Dicke model of 2 qubits

N = 2 qubits with Pauli matrices X, Y, Z couple to an untruncated mode through q = a + a† and y = ΣXᵢ/√N. In units of a's quantum,
H = a†a + ΣZᵢ + 0.4qy.
Enclose the ground energy E over all spin sectors, and ⟨q²⟩.

Bounds and percentage ranges are rounded outwards (lower ends down, upper ends up), and product states' energies are rounded up. Gaps and percentage errors come from the printed numbers.

With |A|² = A†A, a†a = |a − a†|²/4 + q²/4 − 1/2, so the commuting coordinates x = (q, y) have the potential xᵀKx/4, with K = [1, 0.8; 0.8, 0]. The qubits' splitting is Δ = 2. If their total spin were an oscillator (Holstein–Primakoff), the squared frequencies would be the eigenvalues of diag(1, 2)(K + diag(0, 2)), so z² − 5z + 2.72 = 0 and z ≈ 0.621, 4.38. The unrounded roots estimate E as (Σ√z − 3)/2 − 2 ≈ −2.05965. A product state with ⟨X⟩ = 0, and each mode in its best Gaussian state, gives E ≤ −2.00000. Ritz's method on 243 permutation-symmetric states about it gives E ≤ −2.05724, a gain of C ≈ 0.0572.

From below, subtract |A|²/4 for one operator A on each mode and each qubit, as if the ground state were a Gaussian in x.
For a: A = (a − a†) + 0.92q + 0.28y. Its commutator leaves (0.92 − 1)/2 = −0.04.
For a qubit: A = −icY + 1.45(X − y/√2) + (0.38q + 1.42y)/√2. Its own X has the weight 1.45 + (1.42 − 1.45)/2 = 1.435, so c = 2/1.435 ≈ 1.393728 makes the commutator supply Z. In the sum over the group, Σ(X − y/√N)² = N − y² and its cross terms cancel, so the group costs 2(c² + 1.45²)/4 ≤ 2.02249.
Let W's rows be the linear forms in x that end each A. What is left of K is
K + diag(0, 1.45²) − WᵀW = [0.0092, 0.0028; 0.0028, 0.0077].
That is positive semidefinite, with the nonzero pivots 0.0092, 0.0068, so E ≥ −0.04 − 2.02249 = −2.06249.

With more digits, and with parts of W left out:
restriction | lower bound | gap/C | time
no x in the mode's A (adiabatic) | −2.501 | 7.8 | 10 ms
W diagonal | −2.466 | 7.1 | 10 ms
no q in the qubits' A | −2.167 | 1.9 | 10 ms
no y in the mode's A | −2.086 | 0.50 | 10 ms
no restriction | −2.05814 | 0.016 | 10 ms
The oscillator estimate is too low by 2.6% to 4.3% of C.

Re-optimized squares give H + 0.05q² ≥ −2.00288 and H − 0.01q² ≥ −2.0701. Subtracting E ≤ −2.05724 and dividing shows 1.0872 ≤ ⟨q²⟩ ≤ 1.286 in the ground state, where a's vacuum has 1.

With one thing changed, and C taken afresh in each row:
change | product state's ⟨X⟩ | its energy | oscillator estimate | E | gap/C
mode–qubit couplings × 0.25 | 0 | −2.0000000 | −2.0033539 | [−2.0033501, −2.0033473] | 8.4e-4
× 0.5 | 0 | −2.000000 | −2.013674 | [−2.013604, −2.013560] | 0.0032
× 0.75 | 0 | −2.00000 | −2.03182 | [−2.03143, −2.03118] | 0.0080
× 1.5 | 0 | −2.0000 | −2.1662 | [−2.1501, −2.1426] | 0.053
× 2 | 0.624 | −2.061 | unstable | [−2.352, −2.302] | 0.21
each N × 4 | 0 | −8.00000 | −8.05965 | [−8.05926, −8.05898] | 0.0047
each N × 20 | 0 | −40.000000 | −40.059645 | [−40.059568, −40.059509] | 9.9e-4